A moment bootstrap for the Hubbard model with correlated hopping on the square lattice at n = 1

Spin-½ electrons move on an infinite two-dimensional lattice. The bond vectors, in the lattice basis, are (1,0), (0,1). Each site has four bonds.

  H = Σ_bonds [−t T_ij + κ(X_ij + X_ji)] + Σ_sites U d_i,

with T_ij = Σ_σ (c†_iσ c_jσ + h.c.), n_i = n_i↑ + n_i↓, d_i = n_i↑ n_i↓ and X_ij = Σ_σ (c†_iσ c_jσ + h.c.) n_i,−σ. Here t = 1, κ = 0.2 and U = 4. There is n = 1 electron per site, and e is the ground-state energy per site. Which families of operators raise the lower bound on e most?

Bounds on e are rounded outwards (lower ones down, upper ones up). Gaps and percentages come from the rounded bounds.

For any operators O_a, the matrix ⟨O_a† O_b⟩ is positive semidefinite. The expectation values (moments) of a ground state averaged over the symmetries of H obey this. So the least energy of all symmetric moments that do, and that have the given density, is a lower bound, which a sum of squares certifies. Sites are named by position, so 10 is the site at (1,0). The equation of motion
  [c↑(11), H] = −[c↑(01) + c↑(10) + c↑(12) + c↑(21)] + 0.2 n↓(01) c↑(01) + 0.2 n↓(10) c↑(10) + 4 n↓(11) c↑(11) + 0.2 n↓(12) c↑(12) + 0.2 n↓(21) c↑(21) + 0.2 [c†↓(01) + c†↓(10) + c†↓(12) + c†↓(21)] c↓(11) c↑(11) + 0.1 n(11) [c↑(01) + c↑(10) + c↑(12) + c↑(21)] − 0.2(S(11)·σ [c(01) + c(10) + c(12) + c(21)])↑
suggests which O to try, with S_i the spin at i and σ the Pauli matrices.

Positive density matrices on single bonds, kept throughout, give e ≥ −2.3527. At that optimum the amplitudes g = ⟨c†_i↑ c_j↑⟩ around a site have Σg² = 4 × 0.4772² ≈ 0.911, above Pauli's limit ⟨n↑⟩(1 − ⟨n↑⟩) = 0.500 × 0.500 ≈ 0.250. Operators are taken from windows: those of radius 0 to 2, counted in bonds, around the sites 00 01 02 10 11 hold 5, 14 and 27 sites. Taking as O every c_i and c†_i in the largest window gives −1.2701. That optimum has Σg² = 4 × 0.2134² ≈ 0.182. The site is empty, spin up, spin down or doubly occupied with probabilities 0.024, 0.476, 0.476 and 0.024, for which Cauchy–Schwarz allows 0.476(√0.024 + √0.024)² ≈ 0.046, so no state has these moments. Adding b_iσ = (2n_i,−σ − 1)c_iσ gives −0.7778. With windows of radius 0, 1 and 2 this bound is −1.0455, −0.7986 and −0.7778.

Upper bounds come from trial states. Uncorrelated sites, filled at random so as to minimize just the on-site terms, have energy 0. A Hartree–Fock state in a doubled cell (local spins up to 0.39, hardly any net spin) gives e ≤ −0.5455. Separate strips holding 7/8 of the bonds, in matrix-product states of bond dimension 120, give e ≤ −0.5305. A gap is the distance from a lower bound to −0.5455, relative to the energy 0.5455 gained over the uncorrelated sites.

Each round now tries every remaining family and keeps the best. One-site operators fill the window of radius 2, and the others that of radius 1, which has 19 bonds. Here a pair i, j is a bond; l is two bonds from i; ñ_i = n_i − 1. Adjoints and all spin components are included. The 4-site ρ is the density matrix of the sites 00 01 10 11. Each entry is the rise of the rounded lower bound, in percent of the distance 0.2323 from −0.7778 to the upper bound, and 0 stands for anything under 0.05.
family | new moments at first | round 1 | round 2 | round 3 | round 4
{n_i, n_i², S_i, c†_i c_j} | 194 | 0 | 0 | 0 | 0.3
{c_i c_i, c_i c_j} | 72 | 0 | 0 | 0 | 0
ñ_i c_j | 133 | 11.0 | 0.8 | 0.5 | 1.9
S_i c_j | 181 | 35.5 | kept | kept | kept
c†_i c_j c_j | 133 | 1.6 | 0.1 | 0.2 | 0.3
S_i S_j | 51 | 0 | 0 | 0 | 0
ñ_i ñ_j | 20 | 0 | 0 | 0 | 0
ñ_i b_j | 133 | 6.7 | 0.1 | 0.6 | kept
c†_i c_l | 157 | 0 | 0 | 0 | 0
S_i c_l | 378 | 16.4 | 8.2 | kept | kept
S_i S_l | 113 | 0 | 0 | 0 | 0
4-site ρ | 162 | 0 | 1.0 | 0 | 0.1
Once ñ_i b_j is in, the gain from ñ_i c_j grows from 0.5% to 1.9%. Once S_i c_j is in, the gain from 4-site ρ grows from 0% to 1.0%. Most of what ñ_i c_j offered in round 1 is also supplied by S_i c_j.

In the ladder each row adds to those above it. The last columns are some uncertified means at one optimum. Sums and limits use their unrounded values.
added | moments | largest matrix | seconds for this solve alone | lower bound | gap | d_i | T_ij | X_ij | S_i·S_j | Σg² | its Cauchy–Schwarz limit
bonds only | 10 | 4 | <0.1 | −2.3527 | 331% | 0.175 | 1.909 | 0.954 | −0.487 | 0.911 | 0.228
c_i | 27 | 27 | <0.1 | −1.2701 | 133% | 0.024 | 0.854 | 0.427 | −0.714 | 0.182 | 0.046
b_i | 61 | 54 | <0.1 | −0.7778 | 43% | 0.093 | 0.692 | 0.292 | −0.419 | 0.120 | 0.151
S_i c_j | 242 | 92 | 0.5 | −0.6953 | 27% | 0.107 | 0.698 | 0.344 | −0.208 | 0.122 | 0.168
S_i c_l | 847 | 148 | 4 | −0.6762 | 24% | 0.108 | 0.693 | 0.345 | −0.189 | 0.120 | 0.170
ñ_i b_j | 1191 | 186 | 9 | −0.6749 | 24% | 0.108 | 0.691 | 0.345 | −0.190 | 0.120 | 0.169
ñ_i c_j | 1577 | 224 | 13 | −0.6705 | 23% | 0.107 | 0.687 | 0.342 | −0.198 | 0.118 | 0.169
A spin with four neighbours has Σ_j S_i·S_j ≥ −1.5. In the row 'b_i', a site holds a spin with probability 0.814, which allows −1.221, yet the sum is −1.677. The later rows respect this to 0.01.

From the bound −0.6705 after round 4, leaving out c_i costs 0.2323; b_i costs 0.1844; S_i c_j costs 0.0378; S_i c_l costs 0.0207; ñ_i b_j costs 0.0045; ñ_i c_j costs 0.0044.

The gap 0.1250 of the best bound splits among the terms of H by the difference of their uncertified means:
term | coefficient per site | mean in the bound | in the best trial state | part of the gap
d_i | 4 | 0.1073 | 0.1008 | −0.026
T_ij | −2 | 0.6866 | 0.5929 | 0.187
X_ij | 0.8 | 0.3419 | 0.2964 | −0.036

Result: −0.6705 ≤ e ≤ −0.5455, a gap of 23%.